Three lower bounds compared for a three-term power-law potential in three dimensions

(a) A particle in three dimensions has H = −∇² + V with V = r²/10 + 4r − 4/r (ħ²/2m = 1). E₀ is its lowest energy. Bound E₀ by a solvable potential, by a factorization and by Temple's inequality.
(b) As in (a), with V = r² + 4r − 4/r.
(c) As in (a), with V = 2r² + 4r − 4/r.

Bounds are rounded outwards (lower ones down, upper ones up), and energy variances are rounded up. Gaps, percentages and ratios of misses come from the rounded numbers as printed.

(a) The ground state has no node, so work among radial states. Here ∇²ψ = ψ″ + 2ψ′/r, with weight r².

The Coulomb potential V₀ = −5/r has levels eₙ = −25/(4(n + 1)²). Since
  r(V − V₀ − 4) = r³/10 + 4r² − 4r + 1 = 4(r − 1/2)² + r³/10 ≥ 0
min–max gives E₀ ≥ −25/4 + 4 = −9/4.

For real W(r), integrating ‖ψ′ + Wψ‖² by parts gives H = A†A + U, with A = d/dr + W and U = V + div W − W², where div W = W′ + 2W/r (it is enough to treat ψ that vanish near r = 0). As A†A ≥ 0, E₀ ≥ inf U, and a number lies under U if the difference can be written with no negative term. With W = br + a, U = (1/10 − b²)r² + (4 − 2ab)r + 3b − a² + (2a − 4)/r, and inf U is largest near a = 2.23 and b = 0.317. For W = r/4 + 9/4,
  div W = 3/4 + 9/(2r) and W² = r²/16 + 9r/8 + 81/16
  U = 3r²/80 + 23r/8 − 69/16 + 1/(2r)
  r(U + 23/12) = 3r³/80 + 23r²/8 − 115r/48 + 1/2 = (r − 1/3)²(3r/80 + 9/20) + (49/20)(r − 3/7)² ≥ 0
so E₀ ≥ −23/12 > −1.92.

Let E₁ be the next level in this sector. The Coulomb potential V₀ = −8/r has levels eₙ = −16/(n + 1)². Since
  r(V − V₀ − 8) = r³/10 + 4r² − 8r + 4 = 4(r − 1)² + r³/10 ≥ 0
min–max gives E₁ ≥ −4 + 8 = 4. If E₁ ≥ ρ, then (H − E₀)(H − ρ) ≥ 0, so a state of mean energy η < ρ and variance σ² gives Temple's bounds η − σ²/(ρ − η) ≤ E₀ ≤ η.

For ψ = φ = e^(−9r/4), (H + 81/16)ψ = (r²/10 + 4r + 1/(2r))φ. Averaging over the normalized φ², ⟨rⁿ⁺¹⟩/⟨rⁿ⟩ = 2(n + 3)/9, so ⟨1/r²⟩ = 81/8, ⟨1/r⟩ = 9/4, ⟨r⟩ = 2/3, ⟨r²⟩ = 16/27, ⟨r³⟩ = 160/243 and ⟨r⁴⟩ = 640/729. Then
  (ψ, (H + 81/16)ψ) = ⟨r²/10 + 4r + 1/(2r)⟩ = 8/135 + 8/3 + 9/8 = 4159/1080
  ‖(H + 81/16)ψ‖² = ⟨r⁴/100 + 4r³/5 + 16r² + r/10 + 4 + 1/(4r²)⟩ = 32/3645 + 128/243 + 256/27 + 1/15 + 4 + 81/32 = 387593/23328
so η = −81/16 + 4159/1080 = −2617/2160 and σ² = 387593/23328 − (4159/1080)² < 1.79. Thus E₀ ≥ −2617/2160 − 1.79/(4 + 2617/2160) > −1.56.

So −1.56 ≤ E₀ ≤ −1.21, a gap of 5.7% of the kinetic energy (6.14). Numerically (uncertified) E₀ ≈ −1.368. On the same scale the lower bounds −2.25, −1.92 and −1.56 miss it by 14%, 9.0% and 3.1%, and the upper by 2.6%. Here Temple's inequality comes 0.552/0.192 ≈ 2.9 times closer than the factorization.

(b) The Coulomb potential V₀ = −5/r has levels eₙ = −25/(4(n + 1)²). Since
  r(V − V₀ − 21/5) = r³ + 4r² − 21r/5 + 1 = r(r − 1/2)² + 5(r − 89/200)² + 79/8000 ≥ 0
min–max gives E₀ ≥ −25/4 + 21/5 = −41/20.

With W = br + a, U = (1 − b²)r² + (4 − 2ab)r + 3b − a² + (2a − 4)/r, and inf U is largest near a = 2.00 and b = 1.00. For W = r + 2,
  div W = 3 + 4/r and W² = r² + 4r + 4
  U = −1
so E₀ ≥ −1.

The Coulomb potential V₀ = −8/r has levels eₙ = −16/(n + 1)². Since
  r(V − V₀ − 35/4) = r³ + 4r² − 35r/4 + 4 = (r − 5/6)²(r + 17/3) + 7/108 ≥ 0
min–max gives E₁ ≥ −4 + 35/4 = 19/4.

For ψ = φ = e^(−9r/4), (H + 81/16)ψ = (r² + 4r + 1/(2r))φ. Averaging over the normalized φ², ⟨rⁿ⁺¹⟩/⟨rⁿ⟩ = 2(n + 3)/9, so ⟨1/r²⟩ = 81/8, ⟨1/r⟩ = 9/4, ⟨r⟩ = 2/3, ⟨r²⟩ = 16/27, ⟨r³⟩ = 160/243 and ⟨r⁴⟩ = 640/729. Then
  (ψ, (H + 81/16)ψ) = ⟨r² + 4r + 1/(2r)⟩ = 16/27 + 8/3 + 9/8 = 947/216
  ‖(H + 81/16)ψ‖² = ⟨r⁴ + 8r³ + 16r² + r + 4 + 1/(4r²)⟩ = 640/729 + 1280/243 + 256/27 + 2/3 + 4 + 81/32 = 532457/23328
so η = −81/16 + 947/216 = −293/432 and σ² = 532457/23328 − (947/216)² < 3.61. Thus E₀ ≥ −293/432 − 3.61/(19/4 + 293/432) > −1.35.

So −1.00 ≤ E₀ ≤ −0.67, a gap of 5.0% of the kinetic energy (6.61). Numerically (uncertified) E₀ ≈ −1.000. On the same scale the lower bounds −2.05, −1.00 and −1.35 miss it by 16%, under 0.01% and 5.3%, and the upper by 5.0%.

(c) The Coulomb potential V₀ = −5/r has levels eₙ = −25/(4(n + 1)²). Since
  r(V − V₀ − 35/8) = 2r³ + 4r² − 35r/8 + 1 = (r − 5/12)²(2r + 17/3) + 7/432 ≥ 0
min–max gives E₀ ≥ −25/4 + 35/8 = −15/8.

With W = br + a, U = (2 − b²)r² + (4 − 2ab)r + 3b − a² + (2a − 4)/r, and inf U is largest near a = 2.00 and b = 1.17. For W = 7r/6 + 2,
  div W = 7/2 + 4/r and W² = 49r²/36 + 14r/3 + 4
  U = 23r²/36 − 2r/3 − 1/2
  U + 31/46 = 23r²/36 − 2r/3 + 4/23 = (23/36)(r − 12/23)² ≥ 0
so E₀ ≥ −31/46 > −0.674.

The Coulomb potential V₀ = −10/r has levels eₙ = −25/(n + 1)². Since
  r(V − V₀ − 59/5) = 2r³ + 4r² − 59r/5 + 6 = 2r(r − 1)² + 8(r − 69/80)² + 39/800 ≥ 0
min–max gives E₁ ≥ −25/4 + 59/5 = 111/20 > 11/2.

For ψ = φ = e^(−5r/2), (H + 25/4)ψ = (2r² + 4r + 1/r)φ. Averaging over the normalized φ², ⟨rⁿ⁺¹⟩/⟨rⁿ⟩ = (n + 3)/5, so ⟨1/r²⟩ = 25/2, ⟨1/r⟩ = 5/2, ⟨r⟩ = 3/5, ⟨r²⟩ = 12/25, ⟨r³⟩ = 12/25 and ⟨r⁴⟩ = 72/125. Then
  (ψ, (H + 25/4)ψ) = ⟨2r² + 4r + 1/r⟩ = 24/25 + 12/5 + 5/2 = 293/50
  ‖(H + 25/4)ψ‖² = ⟨4r⁴ + 16r³ + 16r² + 4r + 8 + 1/r²⟩ = 288/125 + 192/25 + 192/25 + 12/5 + 8 + 25/2 = 10141/250
so η = −25/4 + 293/50 = −39/100 and σ² = 10141/250 − (293/50)² < 6.23. Thus E₀ ≥ −39/100 − 6.23/(11/2 + 39/100) > −1.448.

So −0.674 ≤ E₀ ≤ −0.390, a gap of 4.0% of the kinetic energy (7.06). Numerically (uncertified) E₀ ≈ −0.6256. On the same scale the lower bounds −1.875, −0.674 and −1.448 miss it by 18%, 0.69% and 12%, and the upper by 3.3%. Here the factorization comes 0.8224/0.0484 ≈ 17 times closer than Temple's inequality.